Proving the ground-state spin of a seven-site cluster with 12 bonds as a site energy varies

The seven sites have one orbital each, and the 12 bonds are 1–2–3–4–5, 1–3, 1–5, 1–6, 2–4, 2–5, 2–6, 2–7 and 4–6. The Hamiltonian is H = −t Σ hᵢⱼ + U Σ nᵢ↑nᵢ↓, where hᵢⱼ = Σσ (c†ᵢσ cⱼσ + h.c.) hops along a bond. Here t = 1 and U = 8, so energies are in units of t.

Let H(λ) be this Hamiltonian with the energy of sites 1 and 4 lowered by λ. E(S) is the finite model's lowest energy with five electrons and total spin S. Which spin is lowest at each point of 0 ≤ λ ≤ 1?

Lower bounds are rounded down, intervals where the spin is proved are rounded inwards, and those that contain a crossing outwards. Percentages come from the printed intervals.

Values on a grid prove nothing in between, but each E is a minimum of functions linear in λ, and so is concave. It therefore lies above the chord through any two lower bounds, between their points, and below the straight line ⟨H(λ)⟩ of any one trial state, whose slope is that state's occupation of the shifted sites, with a minus sign. The lower bounds below come from verified Cholesky factorizations (the numbers of multiplets are 490 for S = 1/2 and 224 for S = 3/2; 0.6 s in all), and the lines from the lowest state at each point, rounded upwards.

λ | E(1/2) ≥ | line above E(1/2) | E(3/2) ≥ | line above E(3/2) | other spins ≥
0 | −5.8763 | −5.8762 − 0.942λ | −5.9036 | −5.9035 − 0.9107λ | −4.2036
0.055 | −5.9494 | −5.8608 − 1.6089λ | −5.9540 | −5.9032 − 0.9205λ | −4.2811
0.1 | −6.0220 | −5.8604 − 1.6144λ | −5.9956 | −5.9026 − 0.9286λ | −4.3448
0.4 | −6.5117 | −5.8515 − 1.65λ | −6.4688 | −5.8187 − 1.625λ | −4.7743
1 | −7.5222 | −5.8046 − 1.7174λ | −7.4625 | −5.7752 − 1.6871λ | −5.6620

The lines above E(1/2) from λ = 0.4 and 1 meet at λ ≈ 0.695846, at a height of −6.9996. The nearest rival chord, under E(3/2), is at −6.9588 there and clears both ends too, so S = 1/2 on that whole interval. Between λ = 0.055 and 0.1, the chord under E(1/2) minus the line −5.9032 − 0.9205λ above E(3/2) goes from 0.0044275 to −0.02675, which gives S = 3/2 from 0.055 up to 0.06139. Between λ = 0.1 and 0.055, the chord under E(3/2) minus the line −5.8604 − 1.6144λ above E(1/2) goes from 0.02624 to −0.004808, which gives S = 1/2 from 0.1 down to 0.062. The points were chosen one at a time, each near the middle of a long stretch that was still open. Using every interval's chords and the lines from its two ends, they decide this much:

point added | proved | share of the range left open
0 and 1 | S = 3/2 on (0, 0.03); S = 1/2 on (0.63, 1) | 60%
0.4 | S = 3/2 on (0, 0.04); S = 1/2 on (0.22, 1) | 18%
0.1 | S = 3/2 on (0, 0.049); S = 1/2 on (0.063, 1) | 1.4%
0.055 | S = 3/2 on (0, 0.06139); S = 1/2 on (0.06189, 1) | 0.050%

The quartet and the doublet cross somewhere in 0.06139 ≤ λ ≤ 0.06189. At λ = 0.055 their lines' slopes are −0.9205 and −1.6089, so raising λ favours the doublet.